A stack of six layers of electrons

Fermions with the Coulomb interaction fill parallel planes, each with density 1/(πr_s²) and a neutralizing background in that plane, with no tunnelling. In Hartree units, we bound the ground-state energy per particle, ε, for d = 5, 10 and 20.

Layer | Height z | Charge | r_s | Flavours | Principal masses
1 | 0 | −1 | 6 | 2 | 5, 45
2 | d | −1 | 10 | 2 | 1
3 | 2d | −1 | 10 | 2 | 1, 5
4 | 3d | −1 | 6 | 2 | 0.5
5 | 4d | −1 | 10 | 2 | 1, 5
6 | 5d | −1 | 10 | 2 | 1, 9

Bounds on ε are rounded outwards (lower ones down, upper ones up). Gaps and the trial's gain come from the printed numbers.

A layer with ν flavours has kinetic energy at least t = 1/(ν m r_s²), and its Fermi sea has the exchange energy −8/(3π√ν r_s), with m the masses' geometric mean and exchange reduced by the ellipse. From above, each layer is independently a sea, a polarized sea or a crystal (a polarized determinant of Gaussians on a triangular lattice). Let x be its share of the particles.

Layer | Share x | t | Exchange | Best state | Kinetic | Potential
1 | 25/86 | 0.000926 | −0.0930 | crystal | 0.0101 | −0.1735
2 | 9/86 | 0.00500 | −0.0600 | crystal | 0.0173 | −0.0974
3 | 9/86 | 0.00224 | −0.0577 | crystal | 0.0120 | −0.0994
4 | 25/86 | 0.0278 | −0.100 | polarized | 0.0556 | −0.1415
5 | 9/86 | 0.00224 | −0.0577 | crystal | 0.0120 | −0.0994
6 | 9/86 | 0.00167 | −0.0558 | crystal | 0.0111 | −0.0994
So Σxt = 0.0095 and ε ≤ −0.108.

From below (Onsager, Lieb–Narnhofer), smear each charge of layer i, and its background, over a ball of radius Rᵢ, and let zᵢⱼ be the layers' distances. By Newton's theorem that can only lower repulsion. The smeared energy is positive, once the self-energies 3x/(5R) are added. A sheet's potential is −2πn|z|, so unsmearing the backgrounds costs xᵢ⟨|zᵢⱼ + h − h′| − zᵢⱼ⟩/r_s,j² for each ordered pair of layers, h and h′ being heights in their balls. Within a layer that's 18xR/(35r_s²). For hollow shells 3/5 and 18/35 become 1/2 and 2/3.

d = 5 | 1 | 2 | 3 | 4 | 5 | 6
R | 6 | 6.5 | 6.5 | 5.6 | 6.5 | 8.2
R/r_s | 1.0 | 0.65 | 0.65 | 0.93 | 0.65 | 0.82
self-energy | 0.0291 | 0.0097 | 0.0097 | 0.0311 | 0.0097 | 0.0077
own background | 0.0249 | 0.0035 | 0.0035 | 0.0233 | 0.0035 | 0.0044
The overlap 1–2 (6 + 6.5 > 5) costs 0.0022, 3–4 (6.5 + 5.6 > 5) costs 0.0019, 4–5 (5.6 + 6.5 > 5) costs 0.0019, 5–6 (6.5 + 8.2 > 5) costs 0.0014 and 2–3 (6.5 + 6.5 > 5) costs 0.0009. The remaining overlaps 1–3, 2–4, 3–5 and 4–6 together cost less than 0.0001. So ε ≥ 0.0095 − 0.0970 − 0.0631 − 0.0084, which certifies −0.159.

d = 10 | 1 | 2 | 3 | 4 | 5 | 6
R | 6.4 | 8.9 | 8.9 | 6.3 | 8.9 | 9.7
R/r_s | 1.1 | 0.89 | 0.89 | 1.1 | 0.89 | 0.97
self-energy | 0.0273 | 0.0071 | 0.0071 | 0.0277 | 0.0071 | 0.0065
own background | 0.0266 | 0.0048 | 0.0048 | 0.0262 | 0.0048 | 0.0052
The overlap 5–6 (8.9 + 9.7 > 10) costs 0.0004, 2–3 (8.9 + 8.9 > 10) costs 0.0003, 1–2 (6.4 + 8.9 > 10) costs 0.0002, 3–4 (8.9 + 6.3 > 10) costs 0.0002 and 4–5 (6.3 + 8.9 > 10) costs 0.0002. So ε ≥ 0.0095 − 0.0828 − 0.0724 − 0.0013, which certifies −0.147.

d = 20 | 1 | 2 | 3 | 4 | 5 | 6
R | 6.5 | 10.8 | 10.8 | 6.5 | 10.8 | 10.8
R/r_s | 1.1 | 1.1 | 1.1 | 1.1 | 1.1 | 1.1
self-energy | 0.0268 | 0.0058 | 0.0058 | 0.0268 | 0.0058 | 0.0058
own background | 0.0270 | 0.0058 | 0.0058 | 0.0270 | 0.0058 | 0.0058
The overlaps 2–3 and 5–6 together cost less than 0.0001. So ε ≥ 0.0095 − 0.0768 − 0.0772 − 0.0001, which certifies −0.145.

ε ≥ | d = 5 | d = 10 | d = 20
equal shells | −0.168 (R = 4.9) | −0.156 (R = 5.9) | −0.156 (R = 6.1)
unequal shells | −0.167 | −0.153 | −0.151
unequal balls | −0.159 | −0.147 | −0.145
best gap/0.118, the trial's gain over Σxt | 43% | 33% | 31%